A conformal image of the disc, of degree 11 and with twofold symmetry

The region is the image of |z| < 1 under f = z + z³/3 + z⁵/5 + z⁷/7 + z⁹/27 + z¹¹/33. Bound the lowest eigenvalue λ of the continuum −∇² with a hard wall.

Bounds are rounded outwards (lower ones down, upper ones up). Gaps and percentages come from the printed bounds.

Here f′ = 1 + z² + z⁴ + z⁶ + z⁸/3 + z¹⁰/3. As (1 − z²)f′ = 1 − 2z⁸/3 − z¹²/3 has a positive real part, f is close-to-convex and so one-to-one (Kaplan). Pulled back to the disc, with z = r exp(iθ), the problem is −∇²ψ = λ|f′|²ψ. The area is π(1 + 1/3 + 1/5 + 1/7 + 1/81 + 1/99) ≤ 1.69864π, so with j = 2.4048255…, Faber–Krahn gives λ ≥ j²/1.69864 ≥ 3.404. The trial state 1 − r² gives λ ≤ 1/(1/6 + 1/60 + 1/210 + 1/504 + 1/8910 + 1/15444) ≤ 5.257. The torsion function solves −∇²w₁ = |f′|² term by term:

source | term of w₁ | ∫source×w₁/π
1 | (1 − r²)/4 | 0.159150
r⁴ | (1 − r⁶)/36 | 0.028883
r⁸ | (1 − r¹⁰)/100 | 0.012088
r¹² | (1 − r¹⁴)/196 | 0.006662
r¹⁶/9 | (1 − r¹⁸)/2916 | 0.000470
r²⁰/9 | (1 − r²²)/4356 | 0.000325
2r² × cos 2θ | (r² − r⁴)/6 × cos 2θ | 0.023178
2r⁶ × cos 2θ | (r² − r⁸)/30 × cos 2θ | 0.009865
2r¹⁰ × cos 2θ | (r² − r¹²)/70 × cos 2θ | 0.005489
2r¹⁴/3 × cos 2θ | (r² − r¹⁶)/378 × cos 2θ | 0.001168
2r¹⁸/9 × cos 2θ | (r² − r²⁰)/1782 × cos 2θ | 0.000270
2r⁴ × cos 4θ | (r⁴ − r⁶)/10 × cos 4θ | 0.005742
2r⁸ × cos 4θ | (r⁴ − r¹⁰)/42 × cos 4θ | 0.003181
2r¹²/3 × cos 4θ | (r⁴ − r¹⁴)/270 × cos 4θ | 0.000675
2r¹⁶/3 × cos 4θ | (r⁴ − r¹⁸)/462 × cos 4θ | 0.000468
2r⁶ × cos 6θ | (r⁶ − r⁸)/14 × cos 6θ | 0.001720
2r¹⁰/3 × cos 6θ | (r⁶ − r¹²)/162 × cos 6θ | 0.000362
2r¹⁴/3 × cos 6θ | (r⁶ − r¹⁶)/330 × cos 6θ | 0.000249
2r⁸/3 × cos 8θ | (r⁸ − r¹⁰)/54 × cos 8θ | 0.000115
2r¹²/3 × cos 8θ | (r⁸ − r¹⁴)/198 × cos 8θ | 0.000080
2r¹⁰/3 × cos 10θ | (r¹⁰ − r¹²)/66 × cos 10θ | 0.000038

The last column adds up to m₁ ≤ 0.26018. The disc with the same torsional rigidity πm₁ has a lower level (Kohler-Jobin), so λ ≥ j²/√(8m₁) ≥ 4.0085. Iterate −∇²wₙ₊₁ = |f′|²wₙ exactly, with mₙ = ∫|f′|²wₙ/π and m₀ = area/π. Then wₙ has the energy m₂ₙ₋₁/m₂ₙ, an upper bound, and the variance m₂ₙ₋₂/m₂ₙ − (m₂ₙ₋₁/m₂ₙ)². From below, Payne–Rayner's (∫ψ)² ≥ (4π/λ)∫ψ² gives λ²ⁿ⁺¹ ≥ 4/m₂ₙ, and Temple can use λ₂ ≥ 6.8, twice Faber–Krahn's bound (Krahn–Szegő).

n | m₂ₙ₋₁ | m₂ₙ | variance | Payne–Rayner | Temple | upper | Temple's gap/upper | time so far
1 | 0.26017805 | 0.052599960 | 7.827 | 4.2366 | 0.723 | 4.947 | 85% | 6 ms
2 | 0.010997815 | 0.0023178985 | 0.1804 | 4.4401 | 4.656 | 4.74474 | 1.9% | 40 ms
3 | 0.00048978427 | 0.00010359378 | 0.022 | 4.5211 | 4.717 | 4.728 | 0.23% | 0.1 s

The best mixtures of the first two, three and four iterates put λ in [4.678, 4.734], [4.7231, 4.7251] and [4.724910, 4.724919]. Against the last upper bound, Faber–Krahn is 28% too low, and Kohler-Jobin 15%.